Casimir bounds for spins 1/2 and 1 on a triangulated polyhedron with 15 vertices

Sites 1, 2, 3, 5, 8, 10, 12, 13, 15 have spin s = 1/2; sites 4, 6, 7, 9, 11, 14 have spin s = 1. H = Σ J Sᵢ·Sⱼ over 39 bonds:
J = 4 on the path 3–4–…–12, 1–4, 1–6, 2–6, 2–9, 3–9, 4–10, 4–14, 5–7, 5–14, 6–8, 7–12, 7–13, 8–11, 9–11, 10–14, 11–15, 13–14, 14–15
J = 1 on 1–2, 1–3, 1–5, 2–3, 2–8, 3–10, 5–13, 8–12, 10–15, 12–13, 12–15, 13–15
Bound E₀, the lowest of its 373,248 energies, by splitting H into solvable pieces.

Bounds, including those in the coupled state's steps, are rounded outwards (lower ones down, upper ones up). Gaps, the slack and its shares come from the printed numbers.

If H is a sum of pieces, E₀ is at least the sum of their lowest eigenvalues. S(A) sums the spins on the sites A, so S(A)² = Σ s(s+1) + 2Σ Sᵢ·Sⱼ. Two such spins of sizes a and b, coupled to c (written a ⊗ b → c), have S(A)·S(B) = [c(c+1) − a(a+1) − b(b+1)]/2. Images are under the 12 symmetries generated by (1 3)(5 10)(6 9)(7 11)(13 15), (2 3)(4 6)(7 14)(8 10)(12 15) and (1 13)(2 15)(3 12)(4 7)(6 14)(8 10)(9 11).

Minimizing each bond, E₀ ≥ −12×(1/2)×(1/2 + 1) − 24×4×(1/2)×(1 + 1) − 3×4×1×(1 + 1) = −129. That would need S₅·S(1,4,6,7,13,14) = −2×0.75 − 4×1 = −5.5, below its minimum −3.

A star is a site with some of its neighbours. A linear program shares the couplings among stars:
  2 S₄·S(1,3,5,10,14) ≥ −2×1×(3 + 1) = −8 [6 images]
  0.5 S₁·S(2,4,5,6) ≥ −0.5×(1/2)×(3 + 1) = −1 [12 images]
  2 S₅·S(4,6,7,14) ≥ −2×(1/2)×(4 + 1) = −5; likewise S₈·S(6,7,9,11) and S₁₀·S(4,9,11,14)
  S₁·S(4,6) ≥ −(1/2)×(2 + 1) = −1.5; likewise S₂·S(6,9), S₃·S(4,9), S₁₂·S(7,11), S₁₃·S(7,14) and S₁₅·S(11,14)
Pairs in several pieces get their full J: 2×0.5 = 1 on 1–2, 1–5; 2 + 1 + 2×0.5 = 4 on 1–4; 2×2 = 4 on 4–5, 4–14 (and pairs equivalent by symmetry). So E₀ ≥ −6×8 − 12×1 − 3×5 − 6×1.5 = −84. No weights do better: ⟨Sᵢ·Sⱼ⟩ = −0.25 on 1–2, 1–5; −0.75 on 1–4; −0.625 on 4–5; −1.25 on 4–14 (and images) obeys all such inequalities at this energy. But it makes S(4,5,14)² = 4.75 + 2×(−2×0.625 − 1.25) = −0.25, below its minimum 0.75.

Adding triangles:
  S₅·S(1,4,6,7,14) ≥ −(1/2)×(9/2 + 1) = −2.75 [6 images]
  3 S₁·S(4,6) ≥ −3×(1/2)×(2 + 1) = −4.5; likewise S₂·S(6,9), S₃·S(4,9), S₁₂·S(7,11), S₁₃·S(7,14) and S₁₅·S(11,14)
  0.5 S(1,2,6)² ≥ 0; likewise S(1,3,4)², S(2,3,9)², S(7,12,13)², S(11,12,15)² and S(13,14,15)²
  S(4,5,14)² ≥ (1/2)×(3/2) = 0.75; likewise S(4,10,14)², S(5,6,7)², S(6,7,8)², S(8,9,11)² and S(9,10,11)²
Pairs in several pieces get their full J: 3 + 1 = 4 on 1–4; 2 + 2×1 = 4 on 4–5; 2×2 = 4 on 4–14 (and pairs equivalent by symmetry). Subtract the squares' s(s+1) terms, 12×0.75 + 15×2 = 39. So E₀ ≥ −6×2.75 − 6×4.5 + 6×0.75 − 39 = −78. Bicliques such as S(1,2)·S(3,6) gain nothing.

S(A)², S(B)² and S(A)·S(B) commute, so mixed pieces are solvable too, bonded or not:
  (142/85) S₄·S(1,3,5,10,14) + (1/3) S(1,3,5,10,14)² is least at 1 ⊗ 2 → 1: (142/85)×(−3) + (1/3)×6 = −256/85 [6 images]
  −(2/3) S(1,2)·S(5,7,8) + (1/6) S(1,2)² + (1/6) S(5,7,8)² is least at 1 ⊗ 2 → 3: −(2/3)×2 + (1/6)×2 + (1/6)×6 = 0 [6 images]
  −(8/85) S(4,14)·S(5,6,7) + (2/85) S(4,14)² + (4/85) S(5,6,7)² is least at 2 ⊗ 3/2 → 7/2: −(8/85)×3 + (2/85)×6 + (4/85)×(15/4) = 3/85 [6 images]
  (96/85) S₅·S(4,6,7,14) + (8/85) S(4,6,7,14)² is least at 1/2 ⊗ 3 → 5/2: (96/85)×(−2) + (8/85)×12 = −96/85 [3 images]
  S₁·S(4,5,6) + (1/10) S(4,5,6)² is least at 1/2 ⊗ 5/2 → 2: (−7/4) + (1/10)×(35/4) = −7/8 [6 images]
  (113/85) S₁·S(4,6) − (1/10) S(4,6)² is least at 1/2 ⊗ 2 → 3/2: (113/85)×(−3/2) − (1/10)×6 = −441/170 [6 images]
  −2 S₅·S₈ ≥ −2×(1/2)×(1/2) = −1/2; likewise S₅·S₁₀ and S₈·S₁₀
Pairs in several pieces get their full J: 2/3 + 1/3 = 1 on 1–2; 142/85 + 113/85 + 1 = 4 on 1–4; 1 + 2×2/3 − 2×2/3 = 1 on 1–5; 2/3 − 2/3 = 0 on 1–7, 1–8; 142/85 + 96/85 + 2/3 + 1/3 + 1/5 + 8/85 − 8/85 = 4 on 4–5; 1/5 + 16/85 − 2×8/85 − 1/5 = 0 on 4–6; 16/85 − 2×8/85 = 0 on 4–7; 2×142/85 + 2×16/85 + 2×8/85 + 2×4/85 = 4 on 4–14; 2×2/3 + 2×1/3 − 2 = 0 on 5–8 (and pairs equivalent by symmetry). Subtract the squares' s(s+1) terms, (423/85)×2 + (219/17)×(3/4) = 6669/340. So E₀ ≥ −6×256/85 + 6×3/85 − 3×96/85 − 6×7/8 − 6×441/170 − 3×1/2 − 6669/340 = −1074/17.

Any state's mean energy bounds E₀ from above. A collinear state with 4, 6, 9, 12, 13, 15 down frustrates 15 bonds and gives −3×4 − 18×2 − 3×0.25 + 9×0.25 + 6×2 = −34.5. In a coupled state Sᵢ acts as gᵢS(A) (projection theorem), with g = 1 at first. Joining A to B adds the energy K times the product S(A)·S(B), where K = Σ J gᵢgⱼ over the bonds between them:
  Align S(1,2) to 1: g = 1/2, inner bonds 1×0.25 = 0.25.
  Align S(4,9) to 2: g = 1/2.
  Align S(5,8,10) to 3/2: g = 1/3.
  Align S(11,14) to 2: g = 1/2.
  Align S(12,13) to 1: g = 1/2, inner bonds 1×0.25 = 0.25.
  S(11,14) with S₁₅, 2 ⊗ 1/2 → 3/2: product (3.75 − 6 − 0.75)/2 = −1.5, K = 2×4×(1/2) = 4, energy −6; g scales by (6 − 1.5)/3.75 = 6/5 and −1/5.
  S₃ with S(4,9), 1/2 ⊗ 2 → 3/2: product (3.75 − 0.75 − 6)/2 = −1.5, K = 2×4×(1/2) = 4, energy −6; g scales by (0.75 − 1.5)/3.75 = −1/5 and 6/5.
  S₇ with S(11,14,15), 1 ⊗ 3/2 → 5/2: product (8.75 − 2 − 3.75)/2 = 1.5, K = 0, energy 0; g scales by (2 + 1.5)/8.75 = 2/5 and 3/5.
  S(7,11,14,15) with S(12,13), 5/2 ⊗ 1 → 3/2: product (3.75 − 8.75 − 2)/2 = −3.5, K = 2×4×(2/5)×(1/2) + 2×4×(9/25)×(1/2) + 2×1×(−3/25)×(1/2) = 2.92, energy −10.22; g scales by (8.75 − 3.5)/3.75 = 7/5 and −2/5.
  S(3,4,9) with S₆, 3/2 ⊗ 1 → 5/2: product (8.75 − 3.75 − 2)/2 = 1.5, K = 0, energy 0; g scales by (3.75 + 1.5)/8.75 = 3/5 and 2/5.
  S(1,2) with S(3,4,6,9), 1 ⊗ 5/2 → 3/2: product (3.75 − 2 − 8.75)/2 = −3.5, K = 2×1×(−3/25)×(1/2) + 2×4×(9/25)×(1/2) + 2×4×(2/5)×(1/2) = 2.92, energy −10.22; g scales by (2 − 3.5)/3.75 = −2/5 and 7/5.
  S(1,2,3,4,6,9) with S(7,11…15), 3/2 ⊗ 3/2 → 2: product (6 − 3.75 − 3.75)/2 = −0.75, K = 2×4×(63/125)×(63/125) + 4×(14/25)×(14/25) > 3.286, energy < −2.464; g scales by 1/2 and 1/2.
  S(1,2,3,4,6,7,9,11…15) with S(5,8,10), 2 ⊗ 3/2 → 1/2: product (0.75 − 6 − 3.75)/2 = −4.5, K = 4×1×(−1/10)×(1/3) + 2×1×(−21/250)×(1/3) + 8×4×(63/250)×(1/3) + 4×4×(7/25)×(1/3) = 3.992, energy −17.964.
So E₀ ≤ 2×0.25 − 2×6 − 2×10.22 − 2.464 − 17.964 = −52.368, with S = 1/2.

method | certified E₀ | relative gap to −56.650
39 bonds | ≥ −129.000 | 128%
+ 483 stars | ≥ −84.000 | 48%
+ 26 triangles | ≥ −78.000 | 38%
+ 39 bicliques | ≥ −78.000 | 38%
36 pieces as above | ≥ −63.177 | 12%
best mixed pieces found on pairs, ≤ 6 connected sites, stars or bicliques (0.2 s) | ≥ −63.142 | 11%
SDP, ⟨O†O⟩ ≥ 0 for O linear in the spins (15 moments, <0.1 s) | ≥ −93.761 | 66%
SDP, O quadratic (455 moments, 0.6 s) | ≥ −59.478 | 5.0%
collinear | ≤ −34.500 | 39%
coupled | ≤ −52.368 | 7.6%
matrix-product state (80 multiplets kept, S = 1/2, 1 s) | ≤ −56.650 | 0

Uncertified ⟨Sᵢ·Sⱼ⟩, averaged over images, in the matrix-product state (coupled state in brackets): 0.202 (0.223) on 1–2, −0.701 (−0.693) on 1–4, 0.106 (0.142) on 1–5, −0.383 (−0.392) on 4–5, −0.540 (−0.205) on 4–14. The last split's slack, −56.65 + 63.177 = 6.527, divides among its pieces by how far their means in that state (from unrounded correlations) exceed their minima:
piece | mean | minimum | share with images
(142/85) S₄·S(1,3,5,10,14) + (1/3) S(1,3,5,10,14)² | −2.535 | −256/85 | 44%
(113/85) S₁·S(4,6) − 0.1 S(4,6)² | −2.43 | −441/170 | 15%
−(2/3) S(1,2)·S(5,7,8) + (1/6) S(1,2)² + (1/6) S(5,7,8)² | 0.164 | 0 | 15%
−(8/85) S(4,14)·S(5,6,7) + (2/85) S(4,14)² + (4/85) S(5,6,7)² | 0.142 | 3/85 | 10%
(96/85) S₅·S(4,6,7,14) + (8/85) S(4,6,7,14)² | −0.98 | −96/85 | 7%
S₁·S(4,5,6) + 0.1 S(4,5,6)² | −0.811 | −0.875 | 6%
−2 S₅·S₈ | −0.429 | −0.5 | 3%